Temple's bound with a proved gap for a C₈H₈ cation with one pentagon in the Hubbard model

The neutral parent is C₈H₈, with the SMILES [CH2]C1=CC(=C)C=C1[CH2]. Its eight carbons, numbered in that order, have one π orbital each, and the eight bonds are 1–2–3–4–5, 6–7–8, 2–7 and 4–6. The Hamiltonian is H = −t Σ hᵢⱼ + U Σ nᵢ↑nᵢ↓, where hᵢⱼ = Σσ (c†ᵢσ cⱼσ + h.c.) hops along a bond. Here t = 1 and U = 1.5, so energies are in units of t.

With seven π electrons and total spin 3/2, this finite lattice model has 1,344 multiplets, with energies E₀ ≤ E₁ ≤ …. We bound E₀ from both sides, using only products of the Hamiltonian with vectors.

Bounds are rounded outwards: lower ones (including Temple's ρ) down, and upper ones (the mean energies) up. Differences and percentages come from the printed numbers.

Temple's inequality says that a state with mean energy m and variance σ² gives E₀ ≥ m − σ²/(ρ − m), provided that m < ρ ≤ E₁. It follows from ⟨(H − E₀)(H − ρ)⟩ ≥ 0. A Ritz value for E₁ is an upper bound, so it can't serve as ρ. But the repulsion is positive, so no level Eⱼ falls as U grows, and at U = 0 all are known. The Hückel levels are −2.2784, −1.3174, −1, 0 (twice), 0.7046, 1.8912 and 2. Listing their occupations from the lowest up, the free quartets begin:

level | occupations | energy
E₀ | 22111 | −8.1916
E₁ | 21211 | −7.8742
E₂–E₃ | 221101, 221011 | −7.4870
E₄–E₅ | 212101, 212011 | −7.1696
E₆ | 12211 | −6.9132
E₇–E₈ | 21121, 21112 | −6.8742
E₉ | 220111 | −6.4870
E₁₀–E₁₁ | 2211001, 2210101 | −6.3004
E₁₂–E₁₃ | 122101, 122011 | −6.2086
E₁₄–E₁₅ | 22110001, 22101001 | −6.1916
E₁₆–E₂₁ | 211201, 211111, 211021 | −6.1696
E₂₂–E₂₃ | 2121001, 2120101 | −5.9830

The free E₁ gives ρ = −7.875, but at U = 1.5 the best trial state has m = −6.6651688, which is above it. So start from E₂₂ ≥ −5.984 and raise U in steps, with the start and the steps planned from the numerical low spectrum up to the final U. Eⱼ ≥ x means that at most j levels lie below x, so finding i of them in a window under x leaves at most j − i below the window, there and at all larger U. Residuals verify each value to 10⁻⁴ (0.04 s in all, without the planning).

U | known | eigenvalues found below that | conclusion
0.1 | E₂₂ ≥ −5.984 | −6.0266, −6.0347, −6.0370, −6.0463, −6.0510, −6.0544, −6.0626, −6.0629, −6.0893, −6.0908, −6.1663, −6.1706 | E₁₀ ≥ −6.171
0.25 | E₁₀ ≥ −6.171 | −6.1987 | E₉ ≥ −6.199
0.5 | E₉ ≥ −6.199 | −6.2527, −6.2637, −6.3347 | E₆ ≥ −6.335
0.7 | E₆ ≥ −6.335 | −6.3392, −6.4132 | E₄ ≥ −6.414
0.9 | E₄ ≥ −6.414 | −6.4508, −6.5068 | E₂ ≥ −6.507
1.25 | E₂ ≥ −6.507 | −6.5418 | E₁ ≥ −6.542

So ρ = −6.542 is valid at U = 1.5, whereas such a chain from E₁₀ or E₁₂ is estimated to end near −6.68 or −6.64. The trial states are Lanczos vectors grown from the free ground quartet, which has Σ⟨nᵢ↑nᵢ↓⟩ = 2×0.0772 + 2×0.1743 + 2×0.1239 + 0.2583 + 0.1642 = 1.1733, and so m ≈ −8.1916 + 1.5×1.1733. The tridiagonal matrix begins with −6.43, −1.25, −0.25, 2.35, 1.91 on its diagonal and 1.01, 2.25, 3.18, 4.13 beside it. Lehmann's bound is Temple's for the vector of the same Krylov space that makes it highest. Widths are shares of the 0.234 that m gains in all.

Lanczos steps | m ≥ E₀ | σ² | ρ − m | Temple | width | Lehmann | width
0 | −6.431 | 1.01 | −0.111 | no bound | – | no bound | –
1 | −6.6208 | 0.173 | 0.0788 | −8.82 | 940% | −8.58 | 837%
2 | −6.652 | 0.0568 | 0.110 | −7.17 | 221% | −7.04 | 166%
3 | −6.6599 | 0.0186 | 0.1179 | −6.82 | 68% | −6.77 | 47%
4 | −6.662939 | 0.006901 | 0.120939 | −6.721 | 25% | −6.700 | 16%
6 | −6.66461 | 0.00152 | 0.12261 | −6.678 | 5.7% | −6.6712 | 2.8%
8 | −6.6650 | 0.000321 | 0.1230 | −6.6677 | 1.2% | −6.6666 | 0.68%
10 | −6.66515 | 0.000037 | 0.12315 | −6.66546 | 0.13% | −6.66536 | 0.090%
12 | −6.6651688 | 0.0000113 | 0.1231688 | −6.665261 | 0.039% | −6.665211 | 0.018%

Taking E₀ ≈ −6.6651688, after three steps the upper bound is off by 0.0053 and Temple's by 0.15. The inequality allows the admixed states to sit at ρ, 0.123 above E₀, while their typical excitation energy σ²/(m − E₀) is 0.0186/0.0053 ≈ 3.5. The numerical E₁ ≈ −6.320 in place of ρ would narrow Temple's last bracket by a factor of 2.80. Temple's last bound is −6.665261, and Lehmann's best gives −6.665211 ≤ E₀ ≤ −6.6651688. This quartet is nondegenerate, with the next at least 0.1231688 higher.